Rabi model with a Stark term: seventh level of a sector

A doublet (σz = ±1, σ₊ = σ₋† = |↑⟩⟨↓|) couples to an untruncated oscillator a. In units of a's quantum,
H = a†a + 2.5σz − 0.1σz a†a + 0.2(a + a†)(σ₊ + σ₋).
Enclose the seventh-lowest eigenvalue E among the states that H connects to |0,↓⟩ (no quanta).

Bounds are rounded outwards (lower ones down, upper ones up). Gaps and percentage errors come from the printed numbers.

aσ₊ annihilates |0,↓⟩, and a†σ₊ and a†σ₋ alternately generate |0,↓⟩, |1,↑⟩, |2,↓⟩, |3,↑⟩, |4,↓⟩, …. In this chain d(n) = ⟨n|H|n⟩ and β(n) = ⟨n−1|H|n⟩², counting sites from 0.
|2j,↓⟩: d(2j) = 2j − 2.5 + 0.1(2j) = 2.2j − 2.5, β(2j) = 0.04(2j).
|2j+1,↑⟩: d(2j+1) = (2j+1) + 2.5 − 0.1(2j+1) = 1.8j + 3.4, β(2j+1) = 0.04(2j+1).
Thus d = −2.5, 3.4, −0.3, 5.2, 1.9, 7, 4.1, 8.8, … and β = 0, 0.04, 0.08, 0.12, 0.16, 0.2, 0.24, 0.28, ….

For any weight q > 0, a link can lower the energy by at most qψ(n)² + (β/q)ψ(n−1)², by a completed square. So H ≥ diag R, with R(n) = d(n) − q(n) − β(n+1)/q(n+1) and q(0) = 0. For the tail, q(2j) = 0.2(2j) and q(2j+1) = 0.4(2j+1) give
R(2j) = 2.2j − 2.5 − 0.2(2j) − 0.1 = 1.8j − 2.6,
R(2j+1) = 1.8j + 3.4 − 0.4(2j+1) − 0.2 = j + 2.8.
Beyond site 10, R(n) ≥ R(11) = 7.8 ≥ x = 6.102, so there the pivots of H − x, eliminated inwards by p(n) = d(n) − x − β(n+1)/p(n+1), are at least q(n). From q(11) = 4.4, rounding down:
p(10): 2.398 − 0.44/4.4 → 2.298
p(9): 4.498 − 0.4/2.298 → 4.323
p(8): 0.198 − 0.36/4.323 → 0.114
p(7): 2.698 − 0.32/0.114 → −0.11
p(6): −2.002 + 0.28/0.11 → 0.543
p(5): 0.898 − 0.24/0.543 → 0.456
p(4): −4.202 − 0.2/0.456 → −4.641
p(3): −0.902 + 0.16/4.641 → −0.868
p(2): −6.402 + 0.12/0.868 → −6.264
p(1): −2.702 + 0.08/6.264 → −2.69
p(0): −8.602 + 0.04/2.69 → −8.588
With six negative pivots, Sylvester's law of inertia allows at most six levels below x, so E ≥ 6.102.

Cutting the chain after site 10 can only raise each level (Ritz). At x = 6.104, rounding up:
p(10): 2.396 → 2.396
p(9): 4.496 − 0.4/2.396 → 4.33
p(8): 0.196 − 0.36/4.33 → 0.113
p(7): 2.696 − 0.32/0.113 → −0.135
p(6): −2.004 + 0.28/0.135 → 0.071
p(5): 0.896 − 0.24/0.071 → −2.484
p(4): −4.204 + 0.2/2.484 → −4.123
p(3): −0.904 + 0.16/4.123 → −0.865
p(2): −6.404 + 0.12/0.865 → −6.265
p(1): −2.704 + 0.08/6.265 → −2.691
p(0): −8.604 + 0.04/2.691 → −8.589
Seven are negative, so E < 6.104.

Likewise, with more digits and enough sites to converge, for levels 1 to 8:
level | uncoupled | lower | upper
1 | −2.5 | −2.5069 | −2.5068
2 | −0.3 | −0.3433 | −0.3432
3 | 1.9 | 1.8141 | 1.8142
4 | 3.4 | 3.4278 | 3.4279
5 | 4.1 | 3.9636 | 3.9637
6 | 5.2 | 5.2678 | 5.2679
7 | 6.3 | 6.1033 | 6.1034
8 | 7 | 7.1150 | 7.1151
Levels 4 and 5 stay at least 0.535 apart.

Levels 6 to 8 have the mean spacing D ≈ 0.924. Each row is a separate certificate, whose pivots keep more digits than the worked ones.
last site kept | lower (pivots) | upper (chain cut there) | gap/D | time
6 | 4.60 (tail) | 7.12 | 2.7 | 3 ms
7 | 4.60 (tail) | 7.12 | 2.7 | 3 ms
8 | 6.087 | 6.184 | 0.10 | 3 ms
9 | 6.1028 | 6.1064 | 0.0039 | 3 ms
11 | 6.1033106 | 6.1033138 | 3.5e-6 | 3 ms
12 | 6.103312097 | 6.103312134 | 4.0e-8 | 5 ms
(tail): set by the least R further out.

The uncertified eigenvector's largest weights are 94.0% on |8,↓⟩ and 3.8% on |7,↑⟩, with ⟨a†a⟩ ≈ 7.98 and ⟨σz⟩ ≈ −0.887. Second-order perturbation theory about site 8 gives 6.3 − 0.32/2.5 − 0.36/4.3 ≈ 6.0883, which is too low by 1.6% of D.